A ladder of bounds on the lowest ¹Ag, ³B₃u and ¹B₃u levels of He₂H₃⁵⁺ (centred square, R = 1 bohr)

Two electrons move in the continuum around fixed nuclei: He(1), H(2), He(2) and H(3) go round a square, at a distance R from H(1) at its centre, where R = 1. In atomic units Ĥ = h₁ + h₂ + 1/r₁₂, with h = −∇²/2 − 1/r_H(1) − 2/r_He(1) − 1/r_H(2) − 2/r_He(2) − 1/r_H(3). Energies omit the nuclear repulsion, 2·1/1 + 2·2/1 + 4·2/1.4142 + 1/2 + 4/2 ≈ 14.157. The point group is D2h, with H(1) at (0, 0, 0), He(1) at (1.00, 0, 0) and H(2) at (0, 1.00, 0) and the others placed by symmetry. In each of the sectors ¹Ag (totally symmetric), ³B₃u (transforming like x) and ¹B₃u, the levels are E₀ ≤ E₁ ≤ …, with each multiplet counted once. Enclose E₀.

Bounds are rounded outwards (lower ones and ρ down, upper ones up). Percentage gaps come from the printed numbers.

The simplest bound unites the centres. With the hydrogen-like g_A = −∇²/2 − 7/r_A, h = (1/7)g_H(1) + (2/7)g_He(1) + (1/7)g_H(2) + (2/7)g_He(2) + (1/7)g_H(3), so dropping the repulsion and filling each g's shells gives at least −49 for singlets (1s²) and −30.625 for triplets (1s 2s). The states of h below −1.28 are counted by the eigenvalues above 1 of its Birman–Schwinger kernel. Expanding that in 1925 Sturmians, with a bound on the rest, shows that eigenvalue number 28 is at most 0.976, so there are only 27: 7×ag + 5×b₃u + 4×b₂u + 4×b₁u + 2×b₁g + 2×b₂g + 2×b₃g + au. Gaussian orbitals |i⟩ approximate those, and 2×b₂u + 4×ag + 2×b₃u + b₁u + b₁g + b₂g + b₃g more allow for correlation. Bounds on their residuals prove h ≥ Σ eᵢ|i⟩⟨i| − 1.28(1 − P), where P projects on all 39. These are the main ones used below, with their radius about the centre of charge, their mean inverse distance from each kind of centre (which shows where they sit) and their e:

orbital | √⟨r²⟩ | ⟨1/r_H(1)⟩ | ⟨1/r_He(1)⟩ | ⟨1/r_H(2)⟩ | e
1ag | 0.926 | 1.55 | 1.15 | 0.91 | −6.161
1b₃u | 1.18 | 1.00 | 1.42 | 0.72 | −5.126
2ag | 1.35 | 1.07 | 1.14 | 0.81 | −3.569
3ag | 1.8 | 0.88 | 0.62 | 0.75 | −2.922
2b₃u | 2.4 | 0.53 | 0.59 | 0.46 | −2.264

¹Ag has 11·12/2 (ag⊗ag) + 7·8/2 (b₃u⊗b₃u) + 6·7/2 (b₂u⊗b₂u) + 5·6/2 (b₁u⊗b₁u) + 3·4/2 (b₁g⊗b₁g) + 3·4/2 (b₂g⊗b₂g) + 3·4/2 (b₃g⊗b₃g) + 1·2/2 (au⊗au) = 149 configurations. ³B₃u has 11·7 (ag⊗b₃u) + 6·3 (b₂u⊗b₁g) + 5·3 (b₁u⊗b₂g) + 3·1 (b₃g⊗au) = 113 configurations. ¹B₃u has 11·7 (ag⊗b₃u) + 6·3 (b₂u⊗b₁g) + 5·3 (b₁u⊗b₂g) + 3·1 (b₃g⊗au) = 113 configurations. Without repulsion a configuration has its bare energy, the sum of its e. A state with an electron outside P is only known to lie above −6.161 − 1.28 = −7.441, a ceiling on every bound from these orbitals. Bazley's projection restores part of the repulsion: by Cauchy–Schwarz, 1/r₁₂ is at least the operator that is (Q r₁₂ Q)⁻¹ on a set Q of configurations and 0 elsewhere, so that replacement lowers every level.

Alone in Q, a configuration is lifted by 1/⟨r₁₂⟩, which is less than its true ⟨1/r₁₂⟩, while the others stay at their bare energies. The lowest few are:

sector | configuration | bare | ⟨r₁₂⟩ | bare + 1/⟨r₁₂⟩ | ⟨1/r₁₂⟩
¹Ag | (1ag)² | −6.161 − 6.161 = −12.322 | 1.196 | −11.49 | 1.09
¹Ag | (1b₃u)² | −5.126 − 5.126 = −10.252 | 1.480 | −9.58 | 1.02
¹Ag | 1ag 2ag | −6.161 − 3.569 = −9.730 | 1.448 | −9.04 | 1.02
¹Ag | 1ag 3ag | −6.161 − 2.922 = −9.083 | 1.859 | −8.55 | 0.748
³B₃u | 1ag 1b₃u | −6.161 − 5.126 = −11.287 | 1.694 | −10.70 | 0.668
³B₃u | 1b₃u 2ag | −5.126 − 3.569 = −8.695 | 1.929 | −8.18 | 0.638
³B₃u | 1ag 2b₃u | −6.161 − 2.264 = −8.425 | 2.437 | −8.01 | 0.487
³B₃u | 1b₃u 3ag | −5.126 − 2.922 = −8.048 | 2.033 | −7.56 | 0.584
¹B₃u | 1ag 1b₃u | −6.161 − 5.126 = −11.287 | 1.044 | −10.33 | 1.27
¹B₃u | 1b₃u 2ag | −5.126 − 3.569 = −8.695 | 1.290 | −7.92 | 1.12
¹B₃u | 1ag 2b₃u | −6.161 − 2.264 = −8.425 | 2.421 | −8.01 | 0.549
¹B₃u | 1b₃u 3ag | −5.126 − 2.922 = −8.048 | 2.006 | −7.55 | 0.625

With Q made of all configurations of the lowest orbitals (34 s in all), each sector's first two levels are bounded as follows:

orbitals | size of Q in ¹Ag | E₀ ≥ | E₁ ≥ | size of Q in ³B₃u | E₀ ≥ | E₁ ≥ | size of Q in ¹B₃u | E₀ ≥ | E₁ ≥
1 | 1 | −11.487 | −10.252 | 0 | −11.287 | −8.695 | 0 | −11.287 | −8.695
2 | 2 | −11.453 | −9.730 | 1 | −10.697 | −8.695 | 1 | −10.329 | −8.695
3 | 3 | −11.444 | −9.730 | 1 | −10.697 | −8.695 | 1 | −10.329 | −8.695
4 | 5 | −11.433 | −9.505 | 2 | −10.675 | −8.425 | 2 | −10.301 | −8.425
6 | 9 | −11.406 | −9.502 | 3 | −10.668 | −8.425 | 3 | −10.295 | −8.425
9 | 15 | −11.405 | −9.497 | 6 | −10.666 | −8.425 | 6 | −10.284 | −8.425
13 | 22 | −11.399 | −9.484 | 12 | −10.660 | −8.133 | 12 | −10.263 | −8.001
27 | 73 | −11.391 | −9.473 | 53 | −10.655 | −8.116 | 53 | −10.248 | −7.979
33 | 112 | −11.371 | −9.461 | 78 | −10.650 | −8.096 | 78 | −10.232 | −7.973
39 | 149 | −11.361 | −9.437 | 113 | −10.642 | −8.083 | 113 | −10.188 | −7.951

For a normalized ψ of K symmetrized correlated Gaussians, λ = ⟨Ĥ⟩ is an upper bound and r = (Ĥ − λ)ψ is the residual. If λ < ρ ≤ E₁, then (Ĥ − E₀)(Ĥ − ρ) ≥ 0, which gives Temple's E₀ ≥ λ − ‖r‖²/(ρ − λ). Even with half its kinetic energy, h is certified to stay above −8.3. So with T the electrons' kinetic energy and any s > 0, Ĥ + c ≥ (T + s)/2 for c = 16.6 + s/2. Dividing the product by Ĥ + c discounts the residual's short wavelengths, and gives the weighted bound E₀ ≥ λ − μ(ρ + c)/(ρ − λ) for a certified μ ≥ 2⟨r|(T + s)⁻¹|r⟩. Both norms are rounded up far enough to cover the rounding of λ.

¹Ag has ρ = −9.437, s = 2 and c = 17.6:

K | λ | ‖r‖² | μ | Temple's bound | weighted bound | seconds
4 | −11.246 | 5.23 | 0.154 | −14.14 | −11.941 | 0.1
8 | −11.299 | 4.12 | 0.0595 | −13.52 | −11.560 | 0.4
16 | −11.3179 | 2.29 | 0.0136 | −12.54 | −11.3770 | 0.9
32 | −11.3224 | 0.985 | 0.00245 | −11.845 | −11.3331 | 2.4
64 | −11.32322 | 0.590 | 0.000330 | −11.637 | −11.32465 | 8.6
128 | −11.323331 | 0.201 | 3.51×10⁻⁵ | −11.430 | −11.323483 | 25
256 | −11.3233420 | 0.0691 | 4.16×10⁻⁶ | −11.3600 | −11.3233601 | 110

In the last row ρ − λ = 1.8863420, so the weighted bound subtracts 4.16×10⁻⁶·8.163/1.8863420 ≤ 0.0000181.

³B₃u has ρ = −8.083, s = 5 and c = 19.1:

K | λ | ‖r‖² | μ | Temple's bound | weighted bound | seconds
4 | −10.582 | 6.28 | 0.0888 | −13.10 | −10.974 | 0.1
8 | −10.617 | 4.13 | 0.0310 | −12.25 | −10.752 | 0.3
16 | −10.6305 | 2.17 | 0.00729 | −11.483 | −10.6621 | 0.9
32 | −10.63310 | 1.13 | 0.00128 | −11.077 | −10.63863 | 2.5
64 | −10.633578 | 0.434 | 0.000140 | −10.804 | −10.634183 | 7.0
128 | −10.6336281 | 0.150 | 1.34×10⁻⁵ | −10.6925 | −10.6336860 | 29
256 | −10.63363273 | 0.0694 | 1.52×10⁻⁶ | −10.6609 | −10.63363930 | 110

In the last row ρ − λ = 2.55063273, so the weighted bound subtracts 1.52×10⁻⁶·11.017/2.55063273 ≤ 0.00000657.

¹B₃u has ρ = −7.951, s = 5 and c = 19.1:

K | λ | ‖r‖² | μ | Temple's bound | weighted bound | seconds
4 | −10.059 | 6.07 | 0.113 | −12.94 | −10.657 | 0.1
8 | −10.098 | 4.12 | 0.0446 | −12.02 | −10.330 | 0.2
16 | −10.1182 | 2.81 | 0.0136 | −11.42 | −10.1882 | 0.6
32 | −10.12361 | 1.22 | 0.00191 | −10.686 | −10.13342 | 1.8
64 | −10.12431 | 0.580 | 0.000253 | −10.392 | −10.12561 | 7.3
128 | −10.124410 | 0.181 | 2.94×10⁻⁵ | −10.2077 | −10.124561 | 30
256 | −10.1244195 | 0.0810 | 3.96×10⁻⁶ | −10.1617 | −10.1244399 | 110

In the last row ρ − λ = 2.1734195, so the weighted bound subtracts 3.96×10⁻⁶·11.149/2.1734195 ≤ 0.0000204.

Here are the lower bounds together. In brackets is each one's gap to the best upper bound, relative to the ionization energy (the ion's ground energy, from a separate trial function, less this level's upper bound: −6.159 + 11.323 = 5.164 for ¹Ag, −6.159 + 10.633 = 4.474 for ³B₃u, −6.159 + 10.124 = 3.965 for ¹B₃u).

method | ¹Ag | ³B₃u | ¹B₃u
united centres | −49 (730%) | −30.625 (447%) | −49 (980%)
bare | −12.322 (19%) | −11.287 (15%) | −11.287 (29%)
Bazley, one configuration | −11.487 (3.2%) | −10.697 (1.4%) | −10.329 (5.2%)
Bazley, 39 orbitals | −11.361 (0.73%) | −10.642 (0.19%) | −10.188 (1.6%)
Temple | −11.3600 (0.71%) | −10.6609 (0.61%) | −10.1617 (0.94%)
weighted | −11.3233601 (0.00035%) | −10.63363930 (0.00015%) | −10.1244399 (0.00051%)
E₀ ∈ | [−11.3233601, −11.3233420] | [−10.63363930, −10.63363273] | [−10.1244399, −10.1244195]

³B₃u − ¹Ag is in [0.68970270, 0.68972737], and the first row whose bound on ³B₃u proves that order is "bare". ¹B₃u − ¹Ag is in [1.1989021, 1.1989406], and the first row whose bound on ¹B₃u proves that order is "bare". Adding at least 14.156 for the centres puts ¹Ag above 2.832, at least 6.832 above separated ground-state He⁺ + He⁺ + H⁺ + H⁺ + H⁺ (−2 − 2 = −4). Adding at least 14.156 for the centres puts ³B₃u above 3.522, at least 7.522 above separated ground-state He⁺ + He⁺ + H⁺ + H⁺ + H⁺. The lowest triplet is ³B₃u, as the same methods give ³B₂u ≥ −9.535, ³Ag ≥ −9.021, ³B₁u ≥ −8.949 and at least −8.518 in every other sector. The last trial functions have these means, which are not bounds (Σ runs over the electrons, and equivalent centres are averaged):

state | kinetic energy | r₁₂ | 1/r₁₂ | Σ1/r_H(1) | Σ1/r_He(1) | Σ1/r_H(2)
¹Ag | 3.484 | 1.38 | 0.909 | 2.885 | 2.316 | 1.784
³B₃u | 4.715 | 1.77 | 0.632 | 2.443 | 2.585 | 1.600
¹B₃u | 4.297 | 1.20 | 1.062 | 2.534 | 2.413 | 1.649